Particular solutions in a notched hexagon

The vertices are A(0, 0), B(4, 0), C(3, 3), D(2, 1), E(1, 3) and F(0, 1), anticlockwise. Enclose the lowest eigenvalues of the continuum −∇² with hard walls.

Bounds are rounded outwards (lower ones down, upper ones up), and the relative error ε is rounded up.

In polar coordinates about a corner, with θ = 0 on the next side and continuous across the polygon, write [ν] = J_ν(2.22r) sin νθ. If ν is a multiple of 180°/angle, this vanishes on both adjacent sides. The sum u of the terms below solves −∇²u = 2.22²u exactly, and is fitted to be small on the walls. Every fit starts from an accurate finite-element estimate of the level.

corner | angle | terms | r, θ at (1, 1) | value there
A | 90° | 0.26[2] − 1.54[4] | 1.414, 45.0° | 0.12623
B | 71.57° | 0.19[2.515] | 3.162, 53.1° | −0.03894
C | 45° | −0.5[4] | 2.828, −18.4° | 0.15186
D | 306.87° | 0.91[0.587] + 0.52[1.173] + 0.99[1.760] + 0.17[2.346] − 1.72[2.933] + 0.11[3.519] − 0.07[4.106] − 0.24[4.693] | 1.000, 63.4° | 1.01531
E | 53.13° | −1.45[3.388] | 2.000, 26.6° | −0.60284
F | 153.43° | 0.3[1.173] − 0.56[2.346] − 1.66[3.519] | 1.000, 90.0° | 0.35356

side | u at its midpoint, corner by corner | proved bound on its size along the side
AB | −0.041 − 0.337 + 0.032 + 0.330 = −0.016 | 0.030
BC | 0.309 − 0.334 + 0.149 − 0.148 = −0.024 | 0.031
CD | −0.1594 + 0.0102 + 0.5460 − 0.3932 = 0.0036 | 0.0067
DE | 0.294 − 0.055 + 0.123 − 0.354 = 0.008 | 0.029
EF | 0.480 − 0.008 + 0.042 − 0.523 = −0.009 | 0.045
FA | −0.003 − 0.116 + 0.223 − 0.098 = 0.006 | 0.030

On the disc of radius 0.85 about (1, 1), the angular mean of u is 1.0052 J₀(2.22r), whose square integrates to 1.0052²π×0.85²(J₀² + J₁²), with J₀ = 0.2894 and J₁ = 0.5814 at the rim. So ‖u‖ ≥ 0.983. Then ε = (wall maximum)√area/‖u‖ ≤ 0.045√7.5/0.983 ≤ 0.13, and Moler–Payne puts a level between 2.22²/(1 ± ε), in [4.36, 5.67]. It is λ₁, since finite elements prove λ₂ ≥ 6.05. Longer sums, with the wavenumber refitted, give:

terms | relative error ε | lower | upper | time
24 | 0.014 | 4.91 | 5.06 | 0.4 s
32 | 0.0043 | 4.961 | 5.004 | 0.3 s
40 | 0.0018 | 4.973 | 4.992 | 0.3 s
48 | 0.00054 | 4.9797 | 4.9852 | 0.4 s

With one corner left out and all 40 terms placed at the others, ε is useless without D (ν = 0.587), 0.037 without F (ν = 1.173), 0.0015 without C (ν = 4), 0.0015 without E (ν = 3.388), 0.0012 without B (ν = 2.515) and 0.00093 without A (ν = 2).

Higher levels are enclosed in the same way, and numbered by finite-element bounds on their neighbours.

level | the one before ≤ | the next ≥ | ε, 48 terms | enclosure
2 | 4.99 | 10.3 | 0.00050 | 6.1025 to 6.1087
3 | 6.11 | 12.0 | 0.0016 | 10.565 to 10.599
4 | 10.6 | 13.4 | 0.00087 | 12.189 to 12.211